Weighted cluster bounds for the two-orbital Hubbard model on the simple cubic lattice at n = 2

Spin-½ electrons move on an infinite three-dimensional lattice. Each site i also has a second orbital, labelled i′. The bond vectors, in the lattice basis, are (1,0,0), (0,1,0), (0,0,1). Each site has six bonds.

  H = Σ_bonds [−t T_ij − t′ T_i′j′] + Σ_sites [(U/2) q_i² + (U₂/2) q_i′² + U′ q_i q_i′],

with T_ij = Σ_σ (c†_iσ c_jσ + h.c.) and q_i = n_i − 1. Here t = 1, t′ = 0.5, U = 4, U₂ = 4 and U′ = 4. There are n = 2 electrons per site, and e is the ground-state energy per site. How well do clusters of 2 to 4 sites bound e from below?

Bounds are rounded outwards (lower ones down, upper ones up), and levels are rounded down unless marked “about”. Unless stated otherwise, gaps and percentages come from the printed numbers.

Single bonds. Sharing each site's terms equally among its bonds writes H as a sum of two-site operators h.
  3 per cell: h = −T_12 − 0.5 T_1′2′ + (1/3)(q_1² + q_1′² + q_2² + q_2′²) + (2/3)(q_1 q_1′ + q_2 q_2′). With N = 0 to 8 electrons the lowest levels are 8/3, 2/3, 1 − (1/3)√37 ≥ −1.0276, −1.9163, −2.4897, −1.9163, 1 − (1/3)√37 ≥ −1.0276, 2/3 and 8/3.
The minima add, so e ≥ 3 × (−2.4897) = −7.4691.

Upper bounds come from trial states. Uncorrelated sites, filled at random so as to minimize just the on-site terms, have energy 0. A Hartree–Fock state in a doubled cell (local spins up to 0.43 per orbital, hardly any net spin) gives e ≤ −1.4308. Separate rods holding 1/2 of the bonds, in matrix-product states of bond dimension 50, give e ≤ −0.8873. A gap is the distance from a lower bound to −1.4308, relative to the energy 1.4308 gained over the uncorrelated sites.

Anderson's clusters. Averaging a ground state over the lattice's symmetries keeps its energy and gives equivalent terms equal means. So if a cluster operator h has the same total coefficient, for each type of term, as one cell of H, then e = ⟨h⟩, which is at least the lowest level λ of h over all sectors of particle number and Sᶻ. Particle–hole symmetry makes a chemical potential unnecessary. A cluster's means refer to the lowest state of h, or to a mixture if there are several. The table gives the lower bound on e when each total is shared equally, and when the shares are optimized. Sites are named by position, so 100 is the site at (1,0,0).
row | sites | shape | bonds | largest sector | equal weights | optimized | gap | seconds
(a) | 000 001 010 | path | 2 | 400 | −5.0543 | −4.9327 | 245% | 0.3
(b) | 000 001 010 011 | 4-ring | 4 | 4900 | −3.4337 | −3.4337 | 140% | 2
(c) | 000 001 010 100 | star | 3 | 4900 | −4.1084 | −3.8507 | 169% | 9

Number the sites as listed, from 1. Row (a) has bonds 12 13. In its certificate, h is the sum over rows of the coefficient times the average of the operators.
operators | equal share | mean at equal shares (uncertified) | optimized coefficient, rounded
q_i², total 2:
  q_1² | 1/3 | 0.46 | 1.88
  q_2², q_3² | 2/3 | 0.32 | 0.12
q_i′², total 2:
  q_1′² | 1/3 | 0.41 | 1.57
  q_2′², q_3′² | 2/3 | 0.28 | 0.43
q_i q_i′, total 4:
  q_1 q_1′ | 1/3 | −0.10 | 3.44
  q_2 q_2′, q_3 q_3′ | 2/3 | −0.07 | 0.56
The terms that leave no choice add −3(T_12 + T_13)/2 − 1.5(T_1′2′ + T_1′3′)/2.
With 0, 1, 2, … electrons the lowest levels are about 8.00, 1.90, −1.76, −3.43, −4.66, −4.905, −4.933, −4.905, −4.66, −3.43, −1.76, 1.90, 8.00. The proved minimum gives e ≥ −4.9331. A separate certificate, not shown, has less rounded coefficients, and its own minimum over all particle numbers gives −4.9327. Equal weights let ⟨q_1²⟩ exceed ⟨q_2²⟩ by 0.14, and the optimum brings both to about 0.44.

Reweighting (a) gains 0.1216, or 3.4% of its gap at equal weights. By the unrounded bounds of separate runs, reweighting only q_i² with q_i′² gives 3% of that gain and only q_i q_i′ gives under 1%.

The gap 3.5019 of (a) splits among the terms of H by the difference of their uncertified means:
term | coefficient per site | mean in the bound | in the best trial state | part of the gap
T_ij | −3 | 1.3530 | 0.5829 | 2.310
T_i′j′ | −1.5 | 1.3244 | 0.4057 | 1.378
q_i² | 2 | 0.4388 | 0.3261 | −0.225
q_i′² | 2 | 0.3968 | 0.1372 | −0.519
q_i q_i′ | 4 | −0.1396 | 0.0000 | 0.558

Result: −3.4337 ≤ e ≤ −1.4308, a gap of 140%. The lower bound comes from row (b), by a separate certificate that is not shown.